Choosing moments to bound the energy of a C₁₁H₁₁ radical with one square in the Pariser–Parr–Pople model

The molecule is C₁₁H₁₁, with the SMILES [CH2]C(=C)C=CC=CC1=CC=C1. Its 11 carbons, numbered in that order, have one π orbital each, and the 11 bonds are 1–2–3, 4–5–…–11, 2–4 and 8–11. The Hamiltonian is H = −t Σ hᵢⱼ + U Σ nᵢ↑nᵢ↓ + Σ Vᵢⱼ(nᵢ − 1)(nⱼ − 1), where hᵢⱼ = Σσ (c†ᵢσ cⱼσ + h.c.) hops along a bond. Here t = 2.4 eV and U = 11.26 eV. The geometry is idealized as flat, with bonds of 1.4 Å, regular rings, radial bonds from the rings and 120° angles in the chains; 1–2–4–5, 2–4–5–6, 4–5–6–7, 5–6–7–8 and 6–7–8–11 are trans. The last sum has each pair of atoms once. At r Å apart, Vᵢⱼ is Ohno's form U/√(1 + (Ur/14.4)²) rounded to 0.01 eV, which at the shortest distances gives 7.59 eV at 1.40 Å, 6.11 eV at 1.98 Å and 5.25 eV at 2.425 Å.

E₀ is the lowest energy of this finite lattice model with 11 π electrons. Which of 10 families of constraints raise a lower bound on it most cheaply?

Bounds are rounded outwards (lower ones down, upper ones up). Unless stated otherwise, gaps and percentages come from the printed numbers.

The Hückel levels are ±5.2769, ±4.5894, ±3.3941, ±1.7125 and 0 (three times) eV, so 11 free electrons leave an open shell, with three in the three orbitals at 0 eV, at a total of −29.95 eV. With the interaction, the best determinant found gives E₀ ≤ −20.390 eV, and a Lanczos vector of spin 1/2 over 213,444 determinants gives E₀ ≤ −21.448 eV. Their difference, 1.058 eV, serves as the correlation energy.

A ground state chosen with total Sᶻ = ½ makes the matrix ⟨A†B⟩ positive semidefinite for A, B in any list of operators, and has ⟨A†(Σnᵢ − 11)⟩ = ⟨A†(Sᶻ − ½)⟩ = 0, so the least ⟨H⟩ under these conditions is a lower bound. The first list has 1, cᵢσ, nᵢ, nᵢ↑nᵢ↓, cᵢ↑cᵢ↓, the spins Sᵢ and their adjoints. Averaging over particle–hole conjugation leaves 462 unknown moments, and the bound is −29.946 eV, which up to rounding is no better than dropping the interaction. No state has the optimal moments found. They make atom 2 empty, single and double with probabilities p₀ = 0.000, p₁ = 1.000 and p₂ = 0.000, for which Cauchy–Schwarz limits √(⟨h₁₂⟩² + ⟨h₂₃⟩² + ⟨h₂₄⟩²) to √(8p₁)(√p₀ + √p₂) = 0.00, yet they have √(1.261² + 1.261² + 0.875²) = 1.99.

At atom 2 the equations of motion are
  [c₂↑, H] = −2.4c₁↑ − 2.4c₃↑ − 2.4c₄↑ + 11.26n₂↓c₂↑ + φc₂↑,
  [n₂↓c₂↑, H] = 11.26n₂↓c₂↑ + φn₂↓c₂↑ − 2.4(n₂↓c₁↑ − S⁻₂c₁↓ + c†₁↓c₂↑c₂↓) − 2.4(n₂↓c₃↑ − S⁻₂c₃↓ + c†₃↓c₂↑c₂↓) − 2.4(n₂↓c₄↑ − S⁻₂c₄↓ + c†₄↓c₂↑c₂↓),
where φ = 7.59(n₁ − 1) + 7.59(n₃ − 1) + 7.59(n₄ − 1) + 5.25(n₅ − 1) + … is the potential of the other atoms.
They suggest some of these 10 candidates, each taken together with adjoints, spin-rotated images and i ↔ j:
- Hubbard operators: nᵢ↓cᵢ↑ on the 11 atoms
- bond hops: c†ᵢσ cⱼσ′ on the 11 bonds
- bond pairs: cᵢσ cⱼσ′ on the 11 bonds
- spin-dressed electrons: Sᶻᵢcⱼ↑ + S⁻ᵢcⱼ↓ on the 11 bonds
- charge-dressed electrons: nᵢcⱼ↑ on the 11 bonds
- exchange operators: Sᵢ·Sⱼ on the 11 bonds
- distant spin dressings: Sᶻᵢcₖ↑ + S⁻ᵢcₖ↓ on the 11 pairs i, k two bonds apart
- two-site density matrices: ρ ⪰ 0 on the 11 bonds
- three-site density matrices: ρ ⪰ 0 on the 13 connected triples
- stationarity conditions: ⟨[H, A†B]⟩ = 0, true of any eigenstate, for A and B of the form cᵢ↑ or nᵢ↓cᵢ↑

Each round tries every candidate left. The table gives the share of the remaining gap that it closes, and in brackets the moments that it adds. Of those that close at least 2% and a third of the round's largest share, the best per added moment is kept. A row ends when its family is kept. We stop after five rounds. Figures for sets whose bounds aren't printed use unrounded values.

candidate | round 1 | round 2 | round 3 | round 4 | round 5
Hubbard operators | 49% (165)
bond hops | 71% (719) | 54% (697)
bond pairs | 28% (286) | 0% (264) | 6% (219) | 25% (219)
spin-dressed electrons | 0% (464) | 16% (629) | 32% (564)
charge-dressed electrons | 37% (436) | 42% (601) | 23% (562) | 43% (911) | 30% (911)
exchange operators | 0% (253) | 0% (253) | 0.2% (363) | 1% (337) | 1% (337)
distant spin dressings | 0% (438) | 16% (603) | 24% (560) | 8% (966) | 8% (966)
two-site density matrices | 20% (33) | 8% (0) | 1% (0) | 7% (0) | 1% (0)
three-site density matrices | 49% (1184) | 39% (1118) | 47% (962) | 51% (858) | 36% (832)
stationarity conditions | 0% (220) | 0% (220) | 0.2% (209) | 0.2% (209) | 0.3% (209)

round | added | moments | largest block | seconds for the kept set | E₀ ≥ | gap/correlation energy
1 | Hubbard operators | 627 | 22 | 0.4 | −25.804 | 412%
2 | bond hops | 1324 | 44 | 2.7 | −23.468 | 191%
3 | spin-dressed electrons | 1888 | 44 | 6.3 | −22.830 | 131%
4 | bond pairs | 2107 | 44 | 6.8 | −22.486 | 98%
5 | three-site density matrices | 2939 | 44 | 17 | −22.111 | 63%

The spin-dressed electrons work together with the Hubbard operators: they raise the bound by under 0.001 eV in round 1, but by 0.719 eV in round 2. Once the Hubbard operators are in, the gain from bond pairs falls from 2.344 eV to under 0.001 eV. Leaving one family out of the final set multiplies its gap by 1.13 (Hubbard operators), 3.0 (bond hops), 1.62 (spin-dressed electrons), 1.02 (bond pairs) and 1.57 (three-site density matrices).

Here are some uncertified moments of the optima found, beside the trial state's. Some spin correlations are left out.

moment | round 1 | round 2 | round 5 | trial state
⟨n₁↑n₁↓⟩ | 0.066 | 0.095 | 0.101 | 0.104
⟨n₂↑n₂↓⟩ | 0.215 | 0.202 | 0.202 | 0.202
⟨n₃↑n₃↓⟩ | 0.087 | 0.098 | 0.105 | 0.107
⟨n₄↑n₄↓⟩ | 0.161 | 0.158 | 0.164 | 0.166
⟨n₅↑n₅↓⟩ | 0.197 | 0.182 | 0.182 | 0.184
⟨h₁₂⟩ | 1.154 | 1.208 | 1.168 | 1.196
⟨h₂₃⟩ | 1.241 | 1.218 | 1.181 | 1.214
⟨h₂₄⟩ | 0.951 | 0.905 | 0.873 | 0.769
⟨h₄₅⟩ | 1.350 | 1.377 | 1.369 | 1.437
⟨h₅₆⟩ | 1.220 | 1.131 | 1.099 | 1.014
⟨S₁·S₂⟩ | – | – | −0.237 | −0.246
⟨S₂·S₃⟩ | – | – | −0.238 | −0.250
⟨S₂·S₄⟩ | – | – | −0.138 | −0.100
⟨S₄·S₅⟩ | – | – | −0.305 | −0.322

The mean occupations per one-electron orbital, each rounded on its own, are:

level | round 1 | round 2 | round 5 | trial state
−5.2769 | 1.997 | 1.992 | 1.971 | 1.964
−4.5894 | 1.992 | 1.983 | 1.965 | 1.959
−3.3941 | 1.985 | 1.975 | 1.949 | 1.930
−1.7125 | 1.928 | 1.912 | 1.872 | 1.822
0.0000 | 1.000 | 1.000 | 1.000 | 1.000
1.7125 | 0.072 | 0.088 | 0.128 | 0.178
3.3941 | 0.015 | 0.025 | 0.051 | 0.070
4.5894 | 0.008 | 0.017 | 0.035 | 0.041
5.2769 | 0.003 | 0.008 | 0.029 | 0.036

With the multipliers checked in interval arithmetic, the families kept give −22.111 ≤ E₀ ≤ −21.448 eV. For the plain Hubbard model on the same graph, in units of t, here is the bracket with the first list and Hubbard operators, and the share of it that one more family closes.

model | Hubbard, U = 1t | Hubbard, U = 2t | Hubbard, U = 4t
E₀ ≤ | −10.258 | −8.448 | −5.930
E₀ ≥ | −10.647 | −9.161 | −6.987
bond hops | 1% | 3% | 4%
bond pairs | 0% | 0% | 0%
spin-dressed electrons | 65% | 63% | 59%
charge-dressed electrons | 7% | 9% | 12%
exchange operators | 0% | 0% | 0%
distant spin dressings | 61% | 53% | 40%
two-site density matrices | 0% | 0% | <0.1%
three-site density matrices | 36% | 34% | 37%
stationarity conditions | <0.1% | <0.1% | 0.1%